Raising a 2-RDM bound without knowing the answer: 7 electrons in 6 orbitals of CH₂=CHCH₂···Cl···N=CH₂ with Cl 3.96 Å from C2 and 1.77 Å from N

The reacting complex CH₂=CHCH₂···Cl···N=CH₂, with Cl 3.96 Å from C2 and 1.77 Å from N, in a straight line. Bond lengths in Å: N–C11 1.25. We keep 7 electrons in 6 delocalized ROHF/6-31G orbitals of the doublet, named by their main parts, and freeze the other 48. Filled in the mean field: 1 = sp(N) + σ(Cl–N), 2 = sp(N) − σ(Cl–N), 3 = π(N–C11). Half filled: 4 = sp(C2). Empty: 5 = π*(N–C11), 6 = σ*(Cl–N).

H = Σ h_pq E_pq + ½ Σ (pq|rs)(E_pq E_rs − δ_qr E_ps), where E_pq = a_p†a_q + b_p†b_q, and a and b annihilate up and down electrons. Our bounds are for this finite model, defined by these rounded integrals, with h_pq = h_qp, (pq|rs) = (qp|rs) = (rs|pq) and all others zero. Repulsion integrals under 3 were replaced by their mean field. All energies are in millihartree.
h11 = −3386, h22 = −3055, h33 = −2811, h44 = −1006, h55 = −2409, h66 = −2592, h12 = −185, h14 = −18, h16 = 489, h24 = 22, h26 = −283, h35 = −565, h46 = 52
(11|11) = 637, (11|22) = 525, (11|33) = 431, (11|44) = 112, (11|55) = 419, (11|66) = 557, (22|22) = 603, (22|33) = 452, (22|44) = 102, (22|55) = 436, (22|66) = 493, (33|33) = 508, (33|44) = 92, (33|55) = 506, (33|66) = 413, (44|44) = 545, (44|55) = 91, (44|66) = 123, (55|55) = 534, (55|66) = 403, (66|66) = 557
(12|12) = 95, (13|13) = 34, (15|15) = 35, (16|16) = 121, (23|23) = 26, (25|25) = 24, (26|26) = 85, (35|35) = 160, (36|36) = 14, (56|56) = 15
(11|12) = 23, (11|14) = 6, (11|16) = −111, (11|24) = −5, (11|26) = 7, (11|35) = 143, (11|46) = −9, (22|12) = 92, (22|14) = 4, (22|16) = −82, (22|24) = −7, (22|26) = 87, (22|35) = 139, (22|46) = −9, (33|12) = 49, (33|14) = 4, (33|16) = −97, (33|24) = −5, (33|26) = 75, (33|35) = 52, (33|46) = −8, (44|12) = −11, (44|14) = −3, (44|16) = 13, (44|24) = 4, (44|26) = −16, (44|35) = 5, (44|46) = 14, (55|12) = 50, (55|14) = 4, (55|16) = −96, (55|24) = −5, (55|26) = 70, (55|35) = 15, (55|46) = −7, (66|12) = −7, (66|14) = 5, (66|16) = −80, (66|24) = −5, (66|26) = 21, (66|35) = 122, (66|46) = −9
(12|16) = −48, (12|26) = 47, (12|35) = 38, (13|15) = 33, (13|23) = 18, (13|25) = 19, (13|36) = −14, (13|56) = −16, (15|23) = 18, (15|25) = 20, (15|36) = −14, (15|56) = −16, (16|26) = −54, (16|35) = −55, (16|46) = 3, (23|25) = 24, (26|35) = 26, (35|46) = −3, (36|56) = 13

We want a good lower bound on the energy E of the lowest doublet, and will compare with a trial state only at the end. The variational 2-RDM (two-electron reduced density matrix) lower bound, or bootstrap, is a semidefinite program. Its unknowns are the one- and two-body moments (expectation values), and it minimizes ⟨H⟩ under conditions that the true state meets. The moments that it finds, the minimizer, need not be those of any state. They can be taken real, and averaged over spin rotations and the changes of orbitals' signs that leave H unchanged. For an open shell, averaging over rotations makes the program smaller but the bound weaker. We start with the sum rules ⟨N⟩ = 7, ⟨E_pq N⟩ = 7⟨E_pq⟩ and ⟨S²⟩ = ¾, and with ⟨O†O⟩ ≥ 0 for every O that removes two electrons (the P condition), adds two (Q) or moves one (G). At each step we try further conditions, going on to larger ones, up to a limit, if none gains much. We shortlist them by their results, and from that list keep the cheapest that gains at least three quarters as much as the best.

For orbital 1, say, α1 = a1†a1, β1 = b1†b1, α1′ = 1 − α1, n1 = E11, m1 = 2 − n1, S1 is its spin, and s1 projects on single occupation. Numbers are computed in floating point unless they are called proved. Proved bounds are rounded outwards. Unproved energies and gains can be off by 1 in their last digit, as we round them so that they add up. Working uses the printed numbers, an expectation value given without working uses the unrounded moments, and a 0 may be a small number rounded.

Step 1. P, Q and G give −11894.971. We show a few of the moments, rounded, in units of 10⁻⁴.
moment | meaning | minimizer
n5 | electrons in π*(N–C11) | 935
m3 | holes in π(N–C11) | 883
n6 | electrons in σ*(Cl–N) | 446
m3n5 | holes in π(N–C11) times electrons in π*(N–C11) | 1726
m2n6 | holes in orbital 2 times electrons in σ*(Cl–N) | 492
m1n6 | holes in orbital 1 times electrons in σ*(Cl–N) | 431
S4·S6 | spin correlation of sp(C2) and σ*(Cl–N) | −276
S4·S5 | spin correlation of sp(C2) and π*(N–C11) | 228
S1·S3 | spin correlation of orbital 1 and π(N–C11) | −34
E53² | a pair from π(N–C11) to π*(N–C11) | −3950
E62² | a pair from orbital 2 to σ*(Cl–N) | −1927
E61² | a pair from orbital 1 to σ*(Cl–N) | −1642

Erdahl's T1 condition is ⟨O†O + OO†⟩ ≥ 0 for any sum O of products of three annihilators. The three-body terms cancel. T2 is like T1, but for products of a creator followed by two annihilators. The negative eigenvalues of the whole T1 matrix, over spin orbitals, add up to −1475 in those units, with most weight on products of the orbitals 345 (28%), 246 (19%), 146 (16%) and 126 (4%). Those of T2 add up to −6060, led by 6†46 (11%), 5†45 (9%), 4†35 (7%) and 4†26 (4%).

To find the numbered tests, we scan thousands of simple inequalities at the minimizer, and pick a few that it breaks, favouring short ones with a large estimated gain.

(1) Let T = S2 + S4 + S6, the spin of orbital 2, sp(C2) and σ*(Cl–N), and X = s4 − s2 − s6. If just 4 is singly occupied, X = 1 and a spin is left over, so T² ≥ ¾. Otherwise X ≤ 0. So T² ≥ ¾X.
⟨T² − ¾X⟩ = ⟨(3/2) s2 + (3/2) s6 + 2 S2·S4 + 2 S2·S6 + 2 S4·S6⟩ = (3/2)(63) + (3/2)(28) + 2(16) + 2(−3) + 2(−276) = −389.5, which is impossible.

(2) X = β4 + β6 − α6 takes integer values, so X(X − 1) ≥ 0.
⟨½X(X − 1)⟩ = ⟨α6 − β4α6 + β4β6 − α6β6⟩ = 223 − 205 + 21 − 209 = −170, which is impossible.

Braces limit O to some orbitals. Three sets in braces give the orbitals for each of O's three factors. Doublet or quartet limits O to that spin. We can ask that a few orbitals have a positive reduced density matrix, with only the electron numbers and spins that the other orbitals can complete. Its higher moments are new unknowns, shared with any other condition on those orbitals.
A condition's cost is its number of Lagrange multipliers: one for an equation or inequality, and r(r + 1)/2 for each spin block with r rows, which makes 2034 for P, Q and G. Its least eigenvalue is that of its matrix at the current minimizer, in the moments' units, with a row for each distinct product of operators. Its gain is the rise in the bound when we add it and solve again. A density matrix has a row for each allowed state. Higher moments are chosen to make the least eigenvalue as large as possible, even where kept conditions share them.
To search for good orbitals for a type of condition, we estimate the gains of many choices, solve with up to three of the most promising, and list the best. Other candidates may just take the orbitals of a numbered test. In all we solve with 16 conditions, and list 8.
condition | cost | least eigenvalue | gain
(2) alone | 1 | – | 0.049
density matrix of {4,6} | 15 | −43 | 0.057
quartet T2 on {5,6}†{1,6}{3,6} | 21 | −11 | 0.062
T1 on {1,2,6} | 37 | −15 | 0.339
T2 on {4,6} | 39 | −170 | 0.054
density matrix of {2,4,6} | 104 | −11 | 0.105
density matrix of {1,2,6} | 104 | −1.4 | 0.583
doublet T1 on {1,2}{1,3}{5,6} | 105 | −19 | 0.300
We keep the density matrix of {1,2,6}, and the bound rises to −11894.388.

Step 2. From here on we mostly pick moments that have changed a lot, or that a test below depends on.
moment | meaning | last minimizer | minimizer
S1·S5 | spin correlation of orbital 1 and π*(N–C11) | 10 | 12
S3·S6 | spin correlation of π(N–C11) and σ*(Cl–N) | 18 | 20
S4·S5 | spin correlation of sp(C2) and π*(N–C11) | 228 | 168
S4·S6 | spin correlation of sp(C2) and σ*(Cl–N) | −276 | −185
E52E63 | electrons from orbital 2 to π*(N–C11) and from π(N–C11) to σ*(Cl–N) | −237 | −111

The negative eigenvalues of T1 add up to −1158, led by 345 (27%), 246 (15%), 146 (13%) and 356 (5%). Those of T2 add up to −4847, led by 6†46 (9%), 5†45 (9%), 4†35 (6%) and 6†36 (3%).

(3) The spin of π(N–C11) can couple to σ*(Cl–N) only while that holds one electron, and S3·S6 is −¾ in a singlet and ¼ in a triplet. So S3·S6 ≤ ¼ s6.
⟨¼ s6 − S3·S6⟩ = ¼(33) − 20 = −11.75, which is impossible.

(4) While π*(N–C11) holds one electron, the other orbitals have spin 0 or 1, to make ½ in all. Then S5·S = ½(S² + S5² − (S − S5)²) is ¾ or −¼. So S5·S ≤ ¾ s5.
⟨S5·S⟩ = ⟨¾ s5 + S1·S5 + S2·S5 + S3·S5 + S4·S5 + S5·S6⟩ = ¾(52) + 12 + 7 + (−25) + 168 + (−20) = 181
⟨¾ s5 − S5·S⟩ = ¾(52) − 181 = −142, which is impossible.

We solve with 15 conditions, and list 8.
condition | cost | least eigenvalue | gain
(3) alone | 1 | – | 0.050
(4) alone | 1 | – | 0.010
T1 on {1,2,6} | 37 | 0 | 0.000
T2 on {4,6} | 39 | −107 | 0.024
doublet T1 on {3}{3,5}{2,4,6} | 45 | −156 | 0.125
density matrix of {3,5,6} | 104 | −1.8 | 0.139
quartet T2 on {3,5,6}†{1,5,6}{3,5,6} | 171 | −21 | 0.398
T1 on {1,2,3,5} | 220 | −14 | 0.349
The last addition has cut the gain of T1 on {1,2,6} from 0.339 to 0.000. We keep quartet T2 on {3,5,6}†{1,5,6}{3,5,6}, and the bound rises to −11893.990.

Step 3.
moment | meaning | last minimizer | minimizer
S3·S4 | spin correlation of π(N–C11) and sp(C2) | 26 | 166
S4·S5 | spin correlation of sp(C2) and π*(N–C11) | 168 | 88
S4·S6 | spin correlation of sp(C2) and σ*(Cl–N) | −185 | −265
E51² | a pair from orbital 1 to π*(N–C11) | −429 | −500
E52E63 | electrons from orbital 2 to π*(N–C11) and from π(N–C11) to σ*(Cl–N) | −111 | 117

The negative eigenvalues of T1 add up to −1202, led by 345 (29%), 246 (22%), 146 (16%) and 256 (3%). Those of T2 add up to −4828, led by 6†46 (13%), 3†34 (8%), 4†35 (7%) and 4†26 (5%).

(5) X = β3′ + β4 + β6 − α3′ − α6 takes integer values, so X(X − 1) ≥ 0.
⟨½X(X − 1)⟩ = ⟨α3′ + α6 − α3′β3′ − α3′β4 + β3′β4 + α3′α6 − β3′α6 − α3′β6 + β3′β6 − β4α6 + β4β6 − α6β6⟩ = 441 + 227 − 407 − 278 + 168 + 35 − 45 − 45 + 35 − 203 + 26 − 203 = −249, which is impossible.

We solve with 15 conditions, and list 7.
condition | cost | least eigenvalue | gain
T2 on {4,6} | 39 | −153 | 0.037
doublet T1 on {5}{1,2,3}{1,2,3,5} | 78 | −13 | 0.309
density matrix of {2,4,6} | 104 | −9.7 | 0.110
density matrix of {3,4,6} | 104 | −19 | 0.106
(5) for every choice of orbitals | 120 | – | 0.035
quartet T2 on {1,5,6}†{1,5,6}{3,5,6} | 171 | −8.1 | 0.120
T1 on {1,2,3,5} | 220 | −14 | 0.399
We keep doublet T1 on {5}{1,2,3}{1,2,3,5}, and the bound rises to −11893.681.

Step 4.
moment | meaning | last minimizer | minimizer
m1 | holes in orbital 1 | 219 | 213
n6 | electrons in σ*(Cl–N) | 454 | 439
S3·S4 | spin correlation of π(N–C11) and sp(C2) | 166 | 58
S4·S5 | spin correlation of sp(C2) and π*(N–C11) | 88 | 151
E61E62 | electrons from orbital 1 to σ*(Cl–N) and from orbital 2 to σ*(Cl–N) | 910 | 953

The negative eigenvalues of T1 add up to −1020, led by 345 (28%), 246 (22%), 146 (18%) and 256 (4%). Those of T2 add up to −4148, led by 6†46 (14%), 5†45 (8%), 4†35 (7%) and 4†26 (6%).

(6) X = β1′ + α4 + α6 − α1′ − β6 takes integer values, so X(X − 1) ≥ 0.
⟨½X(X − 1)⟩ = ⟨α1′ + β6 − α1′β1′ − α1′α4 + β1′α4 − α1′α6 + β1′α6 + α1′β6 − β1′β6 + α4α6 − α4β6 − α6β6⟩ = 106 + 220 − 70 − 56 + 52 − 102 + 92 + 92 − 102 + 30 − 192 − 197 = −127, which is impossible.

The stability condition is ⟨[O†, [H, O]]⟩ ≥ 0 for every combination O of the E_pq, which keeps N and S and so can't lower the energy.
We solve with 15 conditions, and list 7.
condition | cost | least eigenvalue | gain
(6) for every choice of orbitals | 60 | – | 0.039
T2 on {2,4,6} | 423 | −142 | 0.066
stability condition | 666 | – | 0.000
quartet T2 on {1,2,3,6}†{1,3,5,6}{2,3,5,6} | 820 | −17 | 0.544
density matrix of {1,3,5,6} | 846 | −0.53 | 0.878
T1 on {1,2,3,5,6} | 875 | −20 | 0.526
doublet T1 on {3,5}{1,3,5,6}{1,2,4,5,6} | 903 | −142 | 0.427
We keep the density matrix of {1,3,5,6}, and the bound rises to −11892.803.

Step 5.
moment | meaning | last minimizer | minimizer
S3·S4 | spin correlation of π(N–C11) and sp(C2) | 58 | 146
S4·S5 | spin correlation of sp(C2) and π*(N–C11) | 151 | 204
S4·S6 | spin correlation of sp(C2) and σ*(Cl–N) | −243 | −317
E62² | a pair from orbital 2 to σ*(Cl–N) | −1814 | −1839
E32E65 | electrons from orbital 2 to π(N–C11) and from π*(N–C11) to σ*(Cl–N) | −228 | −189

The negative eigenvalues of T1 add up to −1231, led by 345 (37%), 246 (25%), 146 (20%) and 356 (2%). Those of T2 add up to −4258, led by 6†46 (18%), 5†45 (12%), 4†35 (11%) and 3†34 (9%).

(7) Let T = S3 + S5, the spin of π(N–C11) and π*(N–C11), and R = S − T. They must couple to spin ½, so T·S = ½(S² + T² − R²) is 0 if T² = 0, and otherwise has these ranges: T² = ¾, −¼ to ¾; T² = 2, −½ to 1. So T² − T·S ≥ 0.
⟨T·R⟩ = ⟨S1·S3 + S2·S3 + S3·S4 + S3·S6 + S1·S5 + S2·S5 + S4·S5 + S5·S6⟩ = −24 + 1 + 146 + 11 + 12 + 7 + 204 + (−25) = 332
With T·S = T² + T·R, ⟨T² − T·S⟩ = ⟨−T·R⟩ = −332, which is impossible.

T2′ extends T2 by letting each of its two squares add its own single annihilators, on any of the same orbitals, to O.
We solve with 17 conditions, and list 8.
condition | cost | least eigenvalue | gain
(7) alone | 1 | – | 0.070
T1 on {1,2,4,6} | 220 | −112 | 0.117
T2′ on {5,6}†{4,5}{4,6} | 231 | −251 | 0.065
T2 on {2,4,6} | 423 | −186 | 0.090
doublet T1 on {3,6}{1,2,5}{2,3,4,5} | 703 | −229 | 0.237
density matrix of {1,2,4,6} | 846 | −4.1 | 0.229
quartet T2 on {1,2,6}†{1,3,4,5,6}{2,3,4,5,6} | 1035 | −188 | 0.162
all of T1 | 2695 | −230 | 0.535
The last addition has raised the gain of T2 on {2,4,6} from 0.066 to 0.090. We keep all of T1, and the bound rises to −11892.268.

We stop here, at our limit of five steps.

How much is still missing? The bound has risen by 2.703, while the sum of T2's negative eigenvalues, in units of 10⁻⁴, has gone from −6060 to −271. But that sum can't see what T2 itself misses, so a small one doesn't mean a small gap. To know, we need an upper bound.
A configuration lists the number of electrons in each orbital. The upper bound comes from a trial state, here the lowest doublet eigenvector, at −11891.863. Its main configurations, with their weights rounded down, are 222100 93.6%, 220120 3.8%, 202102 0.78%, 022102 0.53%, 112102 0.44%, 121111 0.36%. So the gap was 3.108 and is now 0.405, with 87% of it closed.

These five additions cost 3894. Leaving out each addition in turn would lose 0.103, 0.000, 0.000, 0.626 and 0.535. So quartet T2 on {3,5,6}†{1,5,6}{3,5,6}, for one, could now be dropped. For comparison, P, Q and G would leave 1.282 with all of T1 at a cost of 2695, or 0.086 with all of T2′ at a cost of 30201.

For the member of the multiplet with Sz = S, which S₊ annihilates, instead of the average over rotations, P, Q and G alone would cost 5772 and leave an energy gap of 2.926.

For the conditions that we kept, the Lagrange multipliers write H as a constant plus terms with nonnegative expectation values (a sum-of-squares certificate, too long to print). Rounding them and the trial state, checking in exact arithmetic and rounding the result outwards proves −11892.269 ≤ E ≤ −11891.862.
Evaluating the certificate in the trial state shows where the remaining gap is, rounded so as to add up: 0.026 in P, 0.041 in Q, 0.196 in G, 0.012 in the density matrix of {1,2,6}, 0.022 in the density matrix of {1,3,5,6} and 0.108 in all of T1. The other conditions have under 0.001 each.